A wire network of nine cells at flux 1/6 per square

· 1 2 3 · ·
· 4 2 5 5 ·
6 4 7 8 5 5
· 4 9 · · ·

Equal digits mark the unit squares of one cell, and thin wires follow the cells' outlines. With f = 1/6 flux quanta per square, bound the lowest eigenvalue λ of (−i d/ds − a)², where a is the vector potential along a wire and junctions are Kirchhoff. In a superconductor, λ sets the Little–Parks shift of Tc.

Bounds are rounded outwards (lower ones down, upper ones up). Percentages come from the printed bounds.

From the picture's lower left corner, the junctions are at A(2, 4), B(3, 4), C(1, 3), D(2, 3), E(3, 3), F(4, 3), G(1, 2), H(2, 2), I(3, 2), J(1, 1), K(2, 1), L(3, 1), M(4, 1), N(2, 0). A ring of length P whose flux is δ from an integer costs at least (2πδ/P)². Share out each wire's kinetic energy among rings:

cells enclosed | wires | P | flux | level | share | share×level ≥
1 | AC AD CD | 4 | 1/6 | π²/144 | 1/2 | 0.0342
3 | BE BF EF | 4 | 1/6 | π²/144 | 1/2 | 0.0342
5 | EF EI FM IM | 10 | 2/3 | π²/225 | 1/2 | 0.0219
6 | GJ GJ′ | 4 | 1/6 | π²/144 | 1/2 | 0.0342
4, 7 | CD CG DH GJ HI IL JN KL KN | 10 | 2/3 | π²/225 | 1/2 | 0.0219
7, 8, 9 | HI HK IM KN LM LN | 8 | 1/2 | π²/64 | 1/2 | 0.0771
2, 3, 5, 7, 8 | AB AD BF DH FM HK KL LM | 14 | 3/2 | π²/196 | 1/2 | 0.0251
1, 2, 4, 6, 7, 9 | AB AC BE CG EI GJ′ IL JN LN | 14 | 3/2 | π²/196 | 1/2 | 0.0251

No wire's shares may exceed 1 in all, and each wire collects share×level from every ring through it. The phase θ is for later.

wire | cells beside it | ℓ | θ = 2πf∫x dy | share used | cost per probability
AB | 2 | 1 | 0 | 1 | 0.0251 + 0.0251 = 0.0502
AC | 1 | 2 | −π/3 | 1 | 0.0342 + 0.0251 = 0.0593
AD | 1, 2 | 1 | −2π/3 | 1 | 0.0342 + 0.0251 = 0.0593
BE | 2, 3 | 1 | −π | 1 | 0.0342 + 0.0251 = 0.0593
BF | 3 | 2 | −4π/3 | 1 | 0.0342 + 0.0251 = 0.0593
CD | 1, 4 | 1 | 0 | 1 | 0.0342 + 0.0219 = 0.0561
CG | 4 | 1 | −π/3 | 1 | 0.0219 + 0.0251 = 0.0470
DH | 2, 4 | 1 | −2π/3 | 1 | 0.0219 + 0.0251 = 0.0470
EF | 3, 5 | 1 | 0 | 1 | 0.0342 + 0.0219 = 0.0561
EI | 2, 5 | 1 | −π | 1 | 0.0219 + 0.0251 = 0.0470
FM | 5 | 6 | −11π/3 | 1 | 0.0219 + 0.0251 = 0.0470
GJ | 4, 6 | 1 | −π/3 | 1 | 0.0342 + 0.0219 = 0.0561
GJ′ | 6 | 3 | 0 | 1 | 0.0342 + 0.0251 = 0.0593
HI | 2, 7 | 1 | 0 | 1 | 0.0219 + 0.0771 = 0.0990
HK | 4, 7 | 1 | −2π/3 | 1 | 0.0771 + 0.0251 = 0.1022
IL | 7, 8 | 1 | −π | 1 | 0.0219 + 0.0251 = 0.0470
IM | 5, 8 | 2 | −4π/3 | 1 | 0.0219 + 0.0771 = 0.0990
JN | 4 | 2 | −π/3 | 1 | 0.0219 + 0.0251 = 0.0470
KL | 7, 9 | 1 | 0 | 1 | 0.0219 + 0.0251 = 0.0470
KN | 4, 9 | 1 | −2π/3 | 1 | 0.0219 + 0.0771 = 0.0990
LM | 8 | 1 | 0 | 1 | 0.0771 + 0.0251 = 0.1022
LN | 9 | 2 | −π | 1 | 0.0771 + 0.0251 = 0.1022

The cheapest wire bounds the whole, so λ ≥ 0.0470, set by CG, DH, EI, FM, IL, JN and KL. From above, London's trial state has constant modulus. If its phase winds (0, 0, 0, 1, 1, 0, 0, 0, 0) times around the cells, its loop currents 2πj obey Kirchhoff's equations, with lengths as resistances and winding − flux as the source:

4j₁ − j₂ − j₄ = −1/6
−j₁ + 6j₂ − j₃ − j₄ − j₅ − j₇ = −1/3
−j₂ + 4j₃ − j₅ = −1/6
−j₁ − j₂ + 8j₄ − j₆ − j₇ − j₉ = 1 − 1/2
−j₂ − j₃ + 10j₅ − 2j₈ = 1 − 2/3
−j₄ + 4j₆ = −1/6
−j₂ − j₄ + 4j₇ − j₈ − j₉ = −1/6
−2j₅ − j₇ + 4j₈ = −1/6
−j₄ − j₇ + 4j₉ = −1/6

Thus j ≈ (−0.05740, −0.08501, −0.06124, 0.02209, 0.00670, −0.03614, −0.08687, −0.06003, −0.05786), and Σj×(right side) ≈ 0.10154. Times 4π², over the total length 34, this gives λ ≤ 0.1180. The windings (0, 1, 0, 1, 1, 0, 0, 0, 0) give the next-lowest value, 0.1731.

Solving on each wire gives an exact count. The levels below k² number Σ⌊kℓ/π⌋ plus the negative pivots of the Hermitian matrix with diagonal Σ cot kℓ and off-diagonals −Σexp(iθ)/sin kℓ.

Here every kℓ is below π, so only the pivots count.

k | pivots, A to N | count
0.305 | 7.78, 6.36, 7.30, 5.74, 7.62, 1.80, 4.94, 7.15, 6.81, 1.82, 7.64, 7.66, 1.03, 0.0082 | 0
0.3051 | 7.78, 6.36, 7.30, 5.73, 7.62, 1.79, 4.94, 7.15, 6.80, 1.82, 7.64, 7.66, 1.03, −0.0037 | 1

The count gives 0.093025 ≤ λ ≤ 0.093087. The rings reach 50% of that upper bound, and London's exceeds it by 27%.

The three methods at this and other fields:

flux f | rings' bound, best shares | λ | London's bound | windings
1/12 | 0.0389 | 0.0848 to 0.0849 | 0.0953 | (0, 0, 0, 0, 1, 0, 0, 0, 0)
1/6 | 0.0478 | 0.093025 to 0.093087 | 0.118 | (0, 0, 0, 1, 1, 0, 0, 0, 0)
1/4 | 0.0572 | 0.115 to 0.116 | 0.158 | (0, 1, 0, 1, 1, 0, 0, 0, 0)
1/3 | 0.0358 | 0.146 to 0.147 | 0.291 | (0, 1, 0, 1, 2, 0, 0, 0, 0)
5/12 | 0.0545 | 0.147 to 0.148 | 0.331 | (0, 1, 0, 1, 2, 0, 1, 0, 0)
1/2 | 0.0753 | 0.149 to 0.150 | 0.396 | (0, 1, 1, 2, 2, 0, 1, 0, 0)